Weighted Anderson clusters for the spin-(½, 1, 1) Heisenberg diamond chain

Each cell n ∈ ℤ has spins aₙ, bₙ and cₙ of lengths ½, 1 and 1 (ħ = 1), and

H = Σₙ [aₙ·bₙ + aₙ·cₙ + bₙ·aₙ₊₁ + cₙ·aₙ₊₁ − 0.75 bₙ·cₙ].

Bound the ground-state energy per cell, e, by sharing each coupling among its copies in a finite cluster, equally and then optimally.

Gaps and percentage ranges come from the printed, rounded bounds, and the ranges are rounded outwards (lower ends down, upper ends up).

If the translates of K add up to H, then e is at least K's lowest level. All bounds are verified and rounded outwards. On the consecutive sites a₁, b₁, c₁, a₂ (written a₁…a₂), equal shares give

K = a₁·b₁ + a₁·c₁ + b₁·a₂ + c₁·a₂ − (3/4) b₁·c₁.

For total spin 1, with a₁ + b₁ and a₁ + b₁ + c₁ of lengths (½, ½), (3/2, ½), (½, 3/2) or (3/2, 3/2), the matrix is [[5/9, −17√2/36, −√2/9, √10/9], [−17√2/36, 37/36, −1/9, √5/9], [−√2/9, −1/9, −55/18, −25√5/36], [√10/9, √5/9, −25√5/36, −5/18]]. The sectors of K begin at −1.25 for total spin 0 (2 multiplets), −3.75 for 1 (4), −1.75 for 2 (3) and 1.25 for 3 (1). So e ≥ −3.75.

On a₁…b₂, equal shares give

K = (1/2) (a₁·b₁ + a₂·b₂) + a₁·c₁ + b₁·a₂ + c₁·a₂ − (3/4) b₁·c₁.

The sectors of K begin at −3.147 for total spin 0 (4 multiplets), −3.314 for 1 (9), −3.5814 for 2 (8), −1.837 for 3 (4) and 1.25 for 4 (1). So e ≥ −3.582.

The lowest multiplet has ⟨a₁·b₁⟩ = −0.66 and ⟨a₂·b₂⟩ = −0.48. To first order, moving part of a positive coupling to a copy with a higher mean raises the level. Optimizing and rounding gives

K = 0.25 a₁·b₁ + 0.75 a₂·b₂ + a₁·c₁ + b₁·a₂ + c₁·a₂ − 0.75 b₁·c₁.

The sectors of K begin at −2.865 for total spin 0, −3.160 for 1, −3.5582 for 2, −2.039 for 3 and 1.25 for 4. So e ≥ −3.559.

Matrix-product states of bond dimension χ give e ≤ −3.100 (χ = 2) and −3.224 (χ = 4 to 48). For 11 of the 17 clusters tried, picked by their results, the table has the lower bound with equal shares, that level's total spin, and the bound with optimized shares. A gap is the distance to −3.224 as a fraction of |e| ≈ 3.224.

cluster | spins | states | equal shares | total spin | gap | optimized | gap | time
a₁…a₂ | 4 | 36 | −3.75 | 1 | 16% | −3.75 | 16% | 0.01 s
b₁…c₂ | 5 | 162 | −3.25 | 7/2 | 0.81% | −3.25 | 0.81% | 0.02 s
a₁…c₂ | 6 | 324 | −3.392 | 3 | 5.2% | −3.25 | 0.81% | 0.04 s
b₁…a₃ | 6 | 324 | −3.392 | 3 | 5.2% | −3.25 | 0.81% | 0.04 s
c₁…b₃ | 6 | 324 | −3.465 | 3 | 7.5% | −3.463 | 7.4% | 0.04 s
b₁…b₃ | 7 | 972 | −3.328 | 4 | 3.2% | −3.249 | 0.78% | 0.1 s
a₁…b₃ | 8 | 1944 | −3.394 | 7/2 | 5.3% | −3.249 | 0.78% | 0.3 s
b₁…c₃ | 8 | 2916 | −3.238 | 5 | 0.43% | −3.237 | 0.40% | 0.1 s
a₁…c₃ | 9 | 5832 | −3.325 | 9/2 | 3.1% | −3.237 | 0.40% | 1 s
b₁…b₄ | 10 | 17496 | −3.284 | 11/2 | 1.9% | −3.236 | 0.37% | 5 s
c₁…c₄ | 10 | 17496 | −3.284 | 11/2 | 1.9% | −3.236 | 0.37% | 5 s

So −3.236 ≤ e ≤ −3.224. The lower bound comes from the row b₁…b₄, by a separate certificate that is not printed. The cluster c₁…b₃, which cuts a₁·c₁, b₁·a₂, b₁·c₁ on the left and a₃·c₃, b₃·a₄, b₃·c₃ on the right, leaves an optimized gap of 0.239, which is 9.2 times the 0.026 of a₁…c₂, which cuts b₀·a₁, c₀·a₁ on the left and b₂·a₃, c₂·a₃ on the right. On a₁…b₃ optimizing gains 0.145. With the rest kept equal, reweighting aₙ·bₙ, aₙ·cₙ, bₙ·aₙ₊₁ and cₙ·aₙ₊₁ alone recovers over 99.9% of the unrounded gain; bₙ·cₙ alone, 0.3% (separate gains need not add up).

On c₁…c₄, the rounded shares below, listed from left to right, prove e ≥ −3.242. This cluster's −3.236 in the table above uses the shares before rounding. At the optimum, some state of the lowest level gives all copies of a term one mean. The means are uncertified.

term | copies' means at equal shares | new shares | common mean at the optimum | trial state
aₙ·bₙ | −0.64, −0.57, −0.60 | 0.02, 0.55, 0.43 | −0.620 | −0.619
aₙ·cₙ | −0.66, −0.58, −0.60 | 0.02, 0.55, 0.43 | −0.620 | −0.619
bₙ·aₙ₊₁ | −0.69, −0.69 | 0.53, 0.47 | −0.624 | −0.619
cₙ·aₙ₊₁ | −0.68, −0.60, −0.60 | 0.01, 0.53, 0.46 | −0.622 | −0.619
bₙ·cₙ | 1.00, 1.00, 1.00 | 0.05, −0.91, 0.11 | 1.000 | 1.000

The classical energy is −2.75, so fluctuations deepen it by 17.2 to 17.7%. Linear spin-wave theory gives −3.2186, above [−3.236, −3.224].

With coupling J on bₙ·cₙ, the cluster a₁…b₂ has these rounded best shares. The upper bounds use χ ≤ 16.

J | equal-share bound | shares of aₙ·bₙ | e ≥ | e ≤
−0.375 | −3.213 | 0.25, 0.75 | −3.199 | −2.849
−1.125 | −3.953 | 0.25, 0.75 | −3.924 | −3.599
−1.5 | −4.326 | 0.1, 0.9 | −4.289 | −3.974
−2.25 | −5.072 | 0, 1 | −5.027 | −4.724